⁵²Fe in Elliott's model with spin–orbit coupling: Casimir bounds

⁵²Fe is modelled as six protons and six neutrons in the pf shell, a finite basis of ten oscillator orbitals, outside ⁴⁰Ca. In MeV,
H = −0.01 Q·Q − 2 Σl·s,
where Q = Σ √(16π/5) r²Y₂ is Elliott's quadrupole operator within the shell (oscillator length 1), and Σl·s is the spin–orbit coupling. Bound the ground-state energy E.

Bounds are rounded outwards (lower ones down, upper ones up). Gaps come from the printed numbers.

E is at least the sum of the terms' separate minima, which group theory bounds. Q·Q = 4C − 3L(L + 1) ≤ 4C, with the SU(3) Casimir C = λ² + μ² + λμ + 3λ + 3μ. The orbital symmetry is a Young diagram of 12 boxes, with at most four columns (for the four spin–isospin states). Its greatest C comes from giving its rows to orbitals (n_z, n_x, n_y) in an extreme order, with λ = Σ(n_z − n_x) and μ = Σ(n_x − n_y). For [4 4 4],
4·(3,0,0) + 4·(2,1,0) + 4·(2,0,1) = (28, 4, 4), so (λ, μ) = (24, 0) and C = 648.
Another order gives 4·(3,0,0) + 4·(2,1,0) + 4·(1,2,0) = (24, 12, 0), so (λ, μ) = (12, 12) and C = 504.
The best eight of the 32 diagrams are:
diagram | quanta | (λ, μ) | C | −0.04 C
[4 4 4] | (28, 4, 4) | (24, 0) | 648 | −25.92
[4 4 3 1] | 4·(3,0,0) + 4·(2,1,0) + 3·(2,0,1) + (1,2,0) = (27, 6, 3) | (21, 3) | 585 | −23.4
[4 4 2 2] | 4·(3,0,0) + 4·(2,1,0) + 2·(2,0,1) + 2·(1,2,0) = (26, 8, 2) | (18, 6) | 540 | −21.6
[4 4 2 1 1] | 4·(3,0,0) + 4·(2,1,0) + 2·(2,0,1) + (1,2,0) + (1,1,1) = (26, 7, 3) | (19, 4) | 522 | −20.88
[4 3 3 2] | 4·(3,0,0) + 3·(2,1,0) + 3·(2,0,1) + 2·(1,2,0) = (26, 7, 3) | (19, 4) | 522 | −20.88
[4 3 3 1 1] | 4·(3,0,0) + 3·(2,1,0) + 3·(2,0,1) + (1,2,0) + (1,1,1) = (26, 6, 4) | (20, 2) | 510 | −20.4
[4 3 2 2 1] | 4·(3,0,0) + 3·(2,1,0) + 2·(2,0,1) + 2·(1,2,0) + (1,1,1) = (25, 8, 3) | (17, 5) | 465 | −18.6
[4 4 1 1 1 1] | 4·(3,0,0) + 4·(2,1,0) + (2,0,1) + (1,2,0) + (1,1,1) + (1,0,2) = (25, 7, 4) | (18, 3) | 450 | −18

Next, l·s is 3/2 in f7/2, 1/2 in p3/2, −1 in p1/2 and −2 in f5/2. Filling in that order with protons and with neutrons, Σl·s ≤ 2·[6·(3/2)] = 18. Together, E ≥ −25.92 − 2·18 = −61.92 MeV.

The density-matrix conditions DQG (⟨O†O⟩ ≥ 0 for O quadratic in the nucleon operators) and T1, T2 (⟨O†O + OO†⟩ ≥ 0 for cubic O) treat the terms together. The caps Q·Q ≤ 2592 and Σl·s ≤ 18 can be added to them. Gaps to the best upper bound are shares of the quadrupole energy's cap, 25.92 MeV, and the relaxations' means are uncertified.
method | bound | gap | ⟨Q·Q⟩ | ⟨Σl·s⟩ | time
separate minima | ≥ −61.92 | 76% | – | – | –
DQG | ≥ −47.38 | 20% | 1925.88 | 14.06 | 0.3 s
DQG, caps | ≥ −47.38 | 20% | 1925.88 | 14.06 | 0.4 s
DQG, T1, T2 | ≥ −44.12 | 7.7% | 1255.15 | 15.78 | 41 s
DQG, T1, T2, caps | ≥ −44.12 | 7.7% | 1255.15 | 15.78 | 37 s
Hartree–Fock | ≤ −42.12 | – | 883.95 | 16.64 | 0.3 s

With T1 and T2, the caps add nothing to these digits. In the best trial state, the terms fall short of their caps by 0.01·(2592 − 883.95) ≈ 17.08 MeV (Q·Q) and 2·(18 − 16.64) ≈ 2.72 MeV (Σl·s). In all, −44.12 ≤ E ≤ −42.12 MeV, with the lower bound from the row for DQG, T1 and T2, whose own certificate isn't printed.